An acceptor in a spherical valence band in an exchange field

The Luttinger parameters are γ₁ = 1 and γ₂ = γ₃ = 0.1. With spin-3/2 matrices J, in effective atomic units, H = 0.625p² − 0.1(p·J)² − 0.05J_z − 1/r. Enclose E, the lowest level with F_z = L_z + J_z = 1/2 and even parity, in the 3D continuum.

Bounds are rounded outwards (lower ones down, upper ones up), and each ε up to which W ≥ 0 is proved is rounded down. Gaps and percentages come from the printed numbers.

The bands' inverse masses are 0.8 and 1.2. At p = 0 the states J_z = 3/2, 1/2, −1/2, −3/2 have energies −0.075, −0.025, 0.025 and 0.075, so the lowest edge is E₀ = −0.075. The kinetic energy is ½p·Gp for a 12×12 matrix G, whose symmetric choice has eigenvalues 0.6 (×4), 1.1 (×6) and 1.5 (×2). The momenta commute, so 0.2iε_abc J_c can be added to G_ab for free, which makes them 0.8 (×10) and 2 (×2).

The kinetic energy is at least 0.4p², and the sector's lowest Coulomb level has n = 1, so E ≥ −1/(2·0.8·1²) − 0.075 ≥ −0.7000. From above, the trial function e^(−λr) with nℓ, m, spin = 1s, 0, 1/2 has ⟨H⟩ = 0.5λ² − λ − 0.025, and λ = 1 gives E ≤ −0.525.

To prove E ≥ ε, show that H − ε has no negative eigenvalue. For a share t of the kinetic energy, write H − ε = [t(p² + λ²)/2 − 1/r] + W. The bracket is diagonal in the Sturmians, which are Coulomb functions with the common exponent λ and ⟨1/r⟩ = 1. Its entries are tλn − 1, with n = radial nodes + ℓ + 1, so only the first few are negative. W is a sum of squares ‖Xψ‖². Projecting each Xψ on a few Sturmians can only lower it, and leaves a finite matrix (Bazley–Fox).

Take t = 0.79, λ = 1.2 and ε = −0.6439, so that W = ½p·(G − 0.79)p + diag(0.0001, 0.0501, 0.1001, 0.1501). Drop the last term, which is positive. Let c₁ to c₇ be ψ's coefficients on (nℓ, m, spin) = (1s, 0, 1/2), (2s, 0, 1/2), (3s, 0, 1/2), (3d, 2, −3/2), (3d, 1, −1/2), (3d, 0, 1/2), (3d, −1, 3/2). The bracket is nonnegative on all others, and on these it gives
  −0.052c₁² + 0.896c₂² + 1.844c₃² + 1.844c₄² + 1.844c₅² + 1.844c₆² + 1.844c₇².
Projected on n ≤ 2, the term in p·(G − t)p adds
  0.09450(c₁ − (√3/3)c₃ + (40√3/63)c₄ − (20√6/63)c₆ + (40√3/63)c₇)²
  + 0.2517(c₄ − 0.8257c₅ + 0.6581c₆ − 0.4540c₇)²
  + 0.01438(c₅ − 0.7078c₆ + 0.6646c₇)²
  + 0.01262(c₆ − 0.5477c₇)²
  + 0.009688(c₇)².
The sum has the diagonal 0.0425, 0.896, 1.88, 2.21, 2.03, 2.03, 2.03. Eliminating c₇ down to c₁ gives the pivots 2.03, 2.02, 2.02, 2.19, 1.87, 0.896, 0.029. With no negative pivots, E ≥ −0.6439.

Now every square is projected on n ≤ N + 1 and ℓ ≤ max ℓ + 1. The upper bound is Rayleigh–Ritz's on n ≤ N, with its own λ, and both are checked in interval arithmetic.
N | max ℓ | functions | λ | t | lower | upper | gap/binding | seconds, given λ
1 | 0 | 1 | 1.1 | 0.79 | −0.569 | −0.525 | 0.094 | 0.1
2 | 1 | 2 | 1.1 | 0.79 | −0.5534 | −0.525 | 0.061 | 0.08
3 | 2 | 7 | 1.1 | 0.78 | −0.5488 | −0.5421 | 0.014 | 0.1
5 | 4 | 21 | 1.1 | 0.77 | −0.5455 | −0.54321 | 0.0049 | 0.1
7 | 5 | 39 | 1.1 | 0.77 | −0.54440 | −0.543421 | 0.0021 | 0.1
10 | 6 | 82 | 1.1 | 0.77 | −0.54386 | −0.543450 | 8.8e-4 | 0.2
14 | 7 | 134 | 1.1 | 0.77 | −0.54363 | −0.543462 | 3.6e-4 | 0.3
20 | 8 | 260 | 1.1 | 0.77 | −0.543528 | −0.543464 | 1.4e-4 | 0.4
28 | 10 | 468 | 1.1 | 0.77 | −0.543490 | −0.543465 | 5.3e-5 | 0.8
34 | 12 | 682 | 1.1 | 0.77 | −0.543480 | −0.543465 | 3.2e-5 | 2
The binding energy obeys 0.468465 ≤ E₀ − E ≤ 0.468480, and relative gaps use its lower end. The earlier lower bounds fall short of the best upper one by 33% (heaviest mass) and 21% (the worked projection).

Keeping only the lowest angular momenta, at N = 20 and the same λ, with t searched afresh:
max ℓ | its weight in ψ at N = 34 (uncertified) | lower | upper
0 | 0.9834 | −0.5452 | −0.524
2 | 0.0165 | −0.543528 | −0.543464
4 | 4.0e-7 | −0.543528 | −0.543464
6 | <1e-12 | −0.543528 | −0.543464

At N = 20 and λ = 1.1, a small t leaves more Sturmians with tλn < 1, and a large t makes W ≥ 0 fail sooner:
t | 1/(tλ) | W ≥ 0 is proved up to ε = | lower
0.08 | 11.4 | −0.1234 | −0.555
0.2 | 4.55 | −0.1960 | −0.5448
0.4 | 2.27 | −0.3170 | −0.54387
0.77 | 1.18 | −0.5409 | −0.543528
0.78 | 1.17 | −0.5469 | −0.54691

The best Ritz function's moments (uncertified), with the first trial's in brackets, are ⟨1/r⟩ ≈ 1.04 (1.00), ⟨r⟩ ≈ 1.45 (1.50), ⟨p²⟩ ≈ 1.11 (1.00), ⟨J_z⟩ ≈ 0.497 (0.500) and ⟨J_z²⟩ ≈ 0.277 (0.250).

Other levels, bounded the same way:
sector | level | lower | upper | level − E ≥ | ≤
F_z = 3/2, even | 1 | −0.59281 | −0.59278 | −0.04935 | −0.04930
F_z = 3/2, odd | 1 | −0.21786 | −0.21783 | 0.32560 | 0.32565
F_z = 1/2, odd | 1 | −0.20468 | −0.20467 | 0.33878 | 0.33881

Varying the coefficient of −J_z:
coefficient of −J_z | E₀ | binding at least | at most
0 | 0 | 0.51871 | 0.51874
0.025 | −0.0375 | 0.49356 | 0.49360
0.05 | −0.075 | 0.46846 | 0.46848
0.1 | −0.15 | 0.41838 | 0.41842
0.2 | −0.3 | 0.31869 | 0.31876